Two-dimensional He₂³⁺ at a bond length of 0.3 in a trap, odd in z: a lower bound from the local energy, built term by term

An electron moves in the xz plane around two fixed nuclei on the z axis: A, of charge 2, at z = −0.15, and B, of charge 2, at z = 0.15. Its distances are a from A, b from B and r from the origin. A harmonic trap of frequency 6 is centred on the origin. E is the lowest level that is odd in z. In atomic units, without the constant Coulomb energy between A and B,
  H = −∇²/2 + V, with V = −2/a − 2/b + 18r².
A large variational calculation gives E ≈ −2.3143 (computed). The task is to prove a lower bound without a basis set.

Use the elliptic coordinates λ = 10(a + b)/3 and μ = 10(a − b)/3, and let p = λ² − μ², so that λ ≥ 1, −1 ≤ μ ≤ 1 and V = 81(−1 + λ² + μ²)/200 − 80λ/(3p). The lowest state is unique and has no nodes beyond those that its symmetry forces, so it is χ times a function of λ and μ that is even in μ, where χ = z. As ∇²χ = 0, ∇²(χf) = χΔf, where Δf = ∇²f + 2∇χ·∇f/χ. Then
  |∇λ|² = 400(λ² − 1)/(9p), |∇μ|² = 400(1 − μ²)/(9p), ∇λ·∇μ = 0, Δλ = 400λ/(3p) − 800/(9λp), Δμ = 800/(9μp) − 400μ/(3p).

The local energy of φ = χ exp(−S) is
  W = Hφ/φ = V + ΔS/2 − |∇S|²/2.
For any state ψ of this form, integration by parts gives ⟨ψ|H − W|ψ⟩ = ∫|∇ψ − ψ∇φ/φ|²/2 ≥ 0, so E ≥ inf W (Barta's inequality). Here S must be finite inside the region. It may have cusps, but no kink across a line, which would add a delta function to W. W is concave in the coefficients of S, so optimizing them is a convex problem with one constraint for each configuration, and only a few constraints are active. Adding a multiple of f to S changes W at the rate Δf/2 − ∇S·∇f. It can raise the best bound by at most its coefficient times the sum of these rates, weighted by the active constraints' Lagrange multipliers. Limits are for ε → 0⁺. Where W diverges, the constraint is that its leading coefficient is not negative, and the rates are those of that coefficient. The rates use the printed coefficients. Multipliers and optimized values are only computed. The multipliers add up to 1, apart from those where W diverges, and negligible ones are left out. “Proved” means that W ≥ the bound, with its denominators cleared, was verified rigorously for all configurations by Bernstein subdivision. Proved bounds are rounded down, and the gaps and their percentages come from the bounds and E as printed.

Start with S = αλ, for which
  W = −400α/(9λp) − 200α²(λ² − 1)/(9p) + 81(−1 + λ² + μ²)/200 + 40(5α − 2)λ/(3p).
With α = 1.2, E ≥ −12.2 is proved, which leaves a gap of 9.9 to the computed E.
At the optimum, the active constraints are:
  (1) λ = 4, μ = 1 (on the axis, 0.45 from B): W = −200α²/9 + 460α/27 − 142/225, multiplier 1
  (2) λ = 1 + ε, μ = 1 (at B): εW → 100α/9 − 40/3, multiplier 3.3
Constraint (1) lies on μ = 1, where
  W = −200α²/9 + 81λ²/200 − 400α/(9λ(λ² − 1)) + 40(5α − 2)λ/(3(λ² − 1)).

Each new term comes from a scan of simple ones, with constants sized from the variational wave function. Every candidate in turn is added, with all the coefficients roughly optimized, and one is picked by how much of the gap it closes, with a penalty for a long Δf. The other candidates shown are sampled afterwards, favouring those that gain, but leaving out any that beat it or nearly tie. Pairs of the candidates shown are tried too, though some may be skipped. A pair is kept only if it looks clearly better than those tried that include the term picked and have no tiny coefficient. The search also tries dropping a term that it added earlier, or changing any constant in it. These tries are reported only when they are adopted.

Round 1. About 40 candidates are tried for a term βf, including these:
  f = λμ⁴, Δf = 400(20λμ² − 2μ⁴/λ − 21λμ⁴)/(9p).
  f = μ²/λ², Δf = 800(3/λ² − μ²/λ⁴ − 4μ²/λ²)/(9p).
  f = 1/λ, Δf = −400/(9λp).
  f = ln(20 + λ²), Δf = (800(4λ² − 3)/(20 + λ²) + 1600(λ² − λ⁴)/(20 + λ²)²)/(9p).
  f = μ⁴/λ², Δf = 800(10μ²/λ² − μ⁴/λ⁴ − 12μ⁴/λ²)/(9p).
With all the coefficients optimized again:
  f | rates at (1), (2) | weighted sum | best β | bound
  λμ⁴ | −60, −33 | −170 | −0.022 | −10.1
  μ²/λ² | 1.5, −44 | −140 | −0.035 | −7.7
  1/λ | 3.0, −11 | −33 | −0.42 | −3.4
  ln(20 + λ²) | −7.9, 1.1 | −4.3 | −3.0 | −5.5
  μ⁴/λ² | 1.3, −67 | −220 | −0.021 | −9.0
Keep 1/λ, so that S = αλ + β/λ.
With β = −0.42 and α = 0.792, E ≥ −3.45 is proved, which leaves a gap of 1.1.
At the optimum, the active constraints are:
  (1) λ = 2.56, μ = 1 (on the axis, 0.23 from B): multiplier 0.88
  (2) λ = 1.13, μ = 1 (on the axis, 0.020 from B): multiplier 0.12

Round 2. About 40 candidates are tried for a term γf, including these:
  f = μ⁶, Δf = 800(7μ⁴ − 8μ⁶)/(3p).
  f = ln(5 + λ²), Δf = (800(4λ² − 3)/(5 + λ²) + 1600(λ² − λ⁴)/(5 + λ²)²)/(9p).
  f = ln(4 + μ) + ln(4 − μ), Δf = −800(48 − 65μ² + 2μ⁴)/(9(λ² − μ²)(μ² − 16)²).
  f = μ²/λ².
  f = μ²/(10 + λ), Δf = (800(3 − 4μ²)/(10 + λ) + 800μ²/(λ(10 + λ)²) − 1200λμ²/(10 + λ)² + 800μ²(λ² − 1)/(10 + λ)³)/(9p).
  f = 1/(1 + λ + μ) + 1/(1 + λ − μ), Δf = (800/(λ(1 + λ + μ)²) − 800/(μ(1 + λ + μ)²) + 1200(μ − λ)/(1 + λ + μ)² + 800(λ² − μ²)/(1 + λ + μ)³ + 800/(λ(1 + λ − μ)²) + 800/(μ(1 + λ − μ)²) − 1200(λ + μ)/(1 + λ − μ)² + 800(λ² − μ²)/(1 + λ − μ)³)/(9p).
The rates are left out, because not all their weighted sums are reliable.
With all the coefficients optimized again:
  f | best γ | bound
  μ⁶ | −0.0042 | −3.16
  ln(5 + λ²) | −0.87 | −2.83
  ln(4 + μ) + ln(4 − μ) | 0.26 | −2.98
  μ²/λ² | −0.017 | −3.16
  μ²/(10 + λ) | −0.19 | −3.01
  1/(1 + λ + μ) + 1/(1 + λ − μ) | −0.045 | −3.15
Keep ln(5 + λ²), so that S = αλ + β/λ + γ ln(5 + λ²).
With γ = −0.9, β = −0.264 and α = 1.236, E ≥ −2.84 is proved, which leaves a gap of 0.53.
At the optimum, the active constraints are:
  (1) λ = 1.65, μ = 1 (on the axis, 0.098 from B): multiplier 0.53
  (2) λ = 3.3, μ = 1 (on the axis, 0.35 from B): multiplier 0.47
  (3) λ = 1 + ε, μ = 1 (at B): εW → 100α/9 − 100β/9 + 100γ/27 − 40/3, multiplier 0.49

Round 3. About 30 candidates are tried for a term δf, including these:
  f = 1/(4 + μ) + 1/(4 − μ), Δf = 6400(21μ² − 16)/(3(λ² − μ²)(μ² − 16)³).
  f = μ⁶.
  f = λμ⁴.
  f = ln(20 + λ²).
With all the coefficients optimized again:
  f | rates at (1), (2), (3) | weighted sum | best δ | bound
  1/(4 + μ) + 1/(4 − μ) | −0.92, −0.16, −0.79 | −0.95 | −0.42 | −2.45
  μ⁶ | −77, −13, −67 | −80 | −0.0037 | −2.61
  λμ⁴ | −79, −48, −33 | −81 | −0.0041 | −2.61
  ln(20 + λ²) | 2.37, −3.53, 1.06 | 0.12 | no gain (meaning under about 1% of what is left to gain)
Keep 1/(4 + μ) + 1/(4 − μ), so that S = αλ + β/λ + γ ln(5 + λ²) + δ(1/(4 + μ) + 1/(4 − μ)).
With δ = −0.42, γ = −0.9, β = −0.2493 and α = 1.2213, E ≥ −2.456 is proved, which leaves a gap of 0.14.
At the optimum, the active constraints are:
  (1) λ = 1.76, μ = 0.88 (0.13 from B): multiplier 0.59
  (2) λ = 3.41, μ = 0.88 (0.38 from B): multiplier 0.36
  (3) λ = 1, μ = 0.87 (between A and B, 0.020 from B): multiplier 0.05
Constraint (3) lies on λ = 1, where
  W = 81μ²/200 + 40(15α − 15β + 5γ − 18)/(27(1 − μ²)) − 400δ/(9μ(1 − μ²)(4 + μ)²) + 200δμ/(3(1 − μ²)(4 + μ)²) + 400δ/(9μ(1 − μ²)(4 − μ)²) − 200δμ/(3(1 − μ²)(4 − μ)²) + 400δ/(9(4 + μ)³) + 400δ/(9(4 − μ)³) − 200(δ/(4 − μ)² − δ/(4 + μ)²)²/9.

Round 4. About 25 candidates are tried for a term ηf, including these:
  f = 1/λ², Δf = −800/(9λ⁴p).
  f = ln(2 + λ + μ) + ln(2 + λ − μ), Δf = (−800/(λ(2 + λ + μ)) + 800/(μ(2 + λ + μ)) + 1200(λ − μ)/(2 + λ + μ) + 400(μ² − λ²)/(2 + λ + μ)² − 800/(λ(2 + λ − μ)) − 800/(μ(2 + λ − μ)) + 1200(λ + μ)/(2 + λ − μ) + 400(μ² − λ²)/(2 + λ − μ)²)/(9p).
  f = ln(1 + λ + μ) + ln(1 + λ − μ), Δf = (−800/(λ(1 + λ + μ)) + 800/(μ(1 + λ + μ)) + 1200(λ − μ)/(1 + λ + μ) + 400(μ² − λ²)/(1 + λ + μ)² − 800/(λ(1 + λ − μ)) − 800/(μ(1 + λ − μ)) + 1200(λ + μ)/(1 + λ − μ) + 400(μ² − λ²)/(1 + λ − μ)²)/(9p).
  f = λμ⁴.
  f = λ/(1 + λ), Δf = −400(2 − 2λ − λ²)/(9λ(1 + λ)²(λ² − μ²)).
With all the coefficients optimized again:
  f | rates at (1), (2), (3) | weighted sum | best η | bound
  1/λ² | 11, 1.9, −180 | −1.8 | −0.018 | −2.425
  ln(2 + λ + μ) + ln(2 + λ − μ) | −1.5, −8.5, 66 | −0.65 | −0.0062 | −2.451
  ln(1 + λ + μ) + ln(1 + λ − μ) | −4.59, −11.1, 107 | −1.4 | no gain
  λμ⁴ | 21, −3.1, 180 | 20 | no gain
  λ/(1 + λ) | −1.5, −1.4, 23 | −0.24 | −0.15 | −2.429
Keep 1/λ², so that S = αλ + β/λ + γ ln(5 + λ²) + δ(1/(4 + μ) + 1/(4 − μ)) + η/λ².
With η = −0.02, δ = −0.42, γ = −0.92, β = −0.205 and α = 1.2338, E ≥ −2.429 is proved, which leaves a gap of 0.11.
The search went further, but those steps are left out, as each gained little or was not proved.

In all, S = 1.2338λ − 0.205/λ − 0.92 ln(5 + λ²) − 0.42(1/(4 + μ) + 1/(4 − μ)) − 0.02/λ²
gives E ≥ −2.429. The gap is 1.2% of the first one. Optimized, all the terms give −2.425, and leaving out one that was added earlier would give:
  without 1/λ: −2.85
  without ln(5 + λ²): −2.98
  without 1/(4 + μ) + 1/(4 − μ): −2.82